Order of two Bloch levels at Γ in a tetragonal lattice with space group P4₂/n

A particle in the infinite continuum has H = −∇² + V, with

V = 4 C₁ − 1.5 C₂
C₁ = cos x cos y cos z
C₂ = sin(2x + y) sin z + sin(x − 2y) sin z

The coordinates are the phases bᵢ·r of the cell's reciprocal basis, so ∇² = ∂x² + ∂y² + 0.25∂z², with energies in units of ħ²b₁²/2m. Reciprocal vectors G = (h, j, l) have integer entries, and |G|² = h² + j² + 0.25l².

At Bloch vector k = (0, 0, 0), sector A is even under (x, y, z) → (y, −x + π, −z + π), and odd under (−x, −y, −z). Sector B is even under (−x, −y, −z), and odd under (y + π, −x, z + π). Bound their lowest levels, E_A and E_B, and Δ = E_B − E_A.

Bounds are rounded outwards (lower ones down, upper ones up), and each term in a sum's upper bound is rounded up. Percentages and bounds on Δ come from the printed numbers.

Term by term V ≥ −(4×1 + 1.5×2) = −7, and subdividing the cell proves V ≥ v = −4.12.

Sector A has symmetrized waves of kinetic energy 0.25, 1, 1.25, …, of which four are needed.

function | kinetic energy t | mean square
f₁ = sin z | 0.25 | 1/2
f₂ = cos x cos y sin 2z | 3 | 1/8
f₃ = sin(2x + y) + sin(x − 2y) | 5 | 1
f₄ = sin(2x + y) cos 2z + sin(x − 2y) cos 2z | 6 | 1/2

C₁f₁ = (1/2) f₂
C₂f₁ = (1/2) f₃ − (1/2) f₄
Vf₁ = 2 f₂ − 0.75 f₃ + 0.75 f₄

So f₁ has energy θ = 0.25, and squared couplings (after normalization) w₂ = 2²/4 = 1, w₃ = 0.75²×2 = 1.125 and w₄ = 0.75² = 0.5625. W = V − v is nonnegative with mean 4.12 in f₁, so Cauchy–Schwarz gives W ≥ |Wf₁⟩⟨Wf₁|/⟨f₁, Wf₁⟩ (Aronszajn). This rank-one term lifts the lowest level of −∇² + v from −3.87 to at least E, for any E between that and the next level, −3.12, at which Σ w/(t + v − E) ≤ 4.12²/(E + 3.87) − 4.12. At E = −3.13 the left side is 1/2.01 + 1.125/4.01 + 0.5625/5.01 ≤ 0.498 + 0.281 + 0.113 = 0.892 and the right is at least 18.818, so E_A ≥ −3.13. V averages 0 in f₂, so f₁ + u f₂ has energy (0.25 + u + 0.75 u²)/(1 + 0.25 u²), and u = −0.65 gives E_A ≤ −0.07.

Sector B starts at t = 0.25, 1.25, 2, …, of which four are needed.

function | t | mean square
g₁ = cos z | 0.25 | 1/2
g₂ = cos x cos y | 2 | 1/4
g₃ = cos x cos y cos 2z | 3 | 1/8
g₄ = sin(2x + y) sin 2z + sin(x − 2y) sin 2z | 6 | 1/2

C₁g₁ = (1/2) g₂ + (1/2) g₃
C₂g₁ = (1/2) g₄
Vg₁ = 2 g₂ + 2 g₃ − 0.75 g₄

Here θ = 0.25, and w₂ = 2²/2 = 2, w₃ = 2²/4 = 1 and w₄ = 0.75² = 0.5625. Now W has mean 4.12, and E = −2.88 lies between −3.87 and −2.87. The sum is 2/0.76 + 1/1.76 + 0.5625/4.76 ≤ 2.632 + 0.569 + 0.119 = 3.320, against 4.12²/0.99 − 4.12 ≥ 13.025, so E_B ≥ −2.88. V averages 0 in g₂, so g₁ + u g₂ has energy (0.25 + 2 u + u²)/(1 + 0.5 u²), and u = −0.79 gives E_B ≤ −0.53.

So far −2.81 ≤ Δ ≤ 2.6, which leaves the order open. Now let P project on a sector's n functions of least kinetic energy, listed above or not. Ritz's upper bound ignores the rest. Schur's lower bound keeps the couplings to them, but lowers V to −4.12 among them. Aronszajn's lowers W = V + 4.12 ≥ 0 to WP(PWP)⁻¹PW, and also bounds the second level, which Temple's inequality needs.

sector | n | Ritz (upper) | Schur | Aronszajn | Temple | (upper − best lower)/splitting | time
A | 1 | 0.25 | −3.13 | −3.13 | no bound | 597% | 6 ms
A | 3 | 0.25 | −2.13 | −2.13 | no bound | 420% | 5 ms
A | 7 | −0.13 | −1.15 | −0.95 | no bound | 145% | 7 ms
A | 16 | −0.40 | −0.62 | −0.59 | −1.41 | 34% | 9 ms
A | 38 | −0.487 | −0.506 | −0.505 | −0.679 | 3.2% | 12 ms
A | 85 | −0.4994 | −0.5010 | −0.5010 | −0.5283 | 0.28% | 28 ms
A | 191 | −0.5007146 | −0.5007245 | −0.5007244 | −0.5010549 | 0.0017% | 0.1 s
B | 1 | 0.25 | −2.93 | −2.88 | no bound | 553% | 10 ms
B | 4 | −0.57 | −1.93 | −1.88 | no bound | 231% | 8 ms
B | 9 | −0.77 | −1.62 | −1.31 | −2.60 | 95% | 7 ms
B | 20 | −1.015 | −1.096 | −1.086 | −1.333 | 13% | 10 ms
B | 45 | −1.0604 | −1.0691 | −1.0686 | −1.1201 | 1.4% | 15 ms
B | 102 | −1.06687 | −1.06711 | −1.06710 | −1.06980 | 0.041% | 52 ms
B | 226 | −1.0670706 | −1.0670718 | −1.0670718 | −1.0670972 | 0.00021% | 0.2 s

Hence −0.5663572 ≤ Δ ≤ −0.5663462, and B is lower. Among all the levels at this k (uncertified), E_A is band 5 and E_B is band 2.

First-order perturbation theory gives Δ = 0, missing the splitting. Second order gives 0.25 − 1/2.75 − 1.125/4.75 − 0.5625/5.75 ≈ −0.448 for A, which is provably too high, by about 9.3% of |Δ|. For B it gives 0.25 − 2/1.75 − 1/2.75 − 0.5625/5.75 ≈ −1.354, which is provably too low, by about 51% of |Δ|.

Against E_A ≈ −0.501, at n = 7 the Ritz value, −0.132, is 0.369 too high and the Schur bound, −1.145, is 0.644 too low. The omitted part of the state has mean kinetic energy 5.3 and mean potential −0.9 (uncertified), where the bound assumes −4.12. Giving every omitted function the least of their kinetic energies, 3.25, makes the Schur bound −2.017, which multiplies its error by 2.4. Using the floor −7 instead makes the Schur bound −3.781, which multiplies its error by 5.1.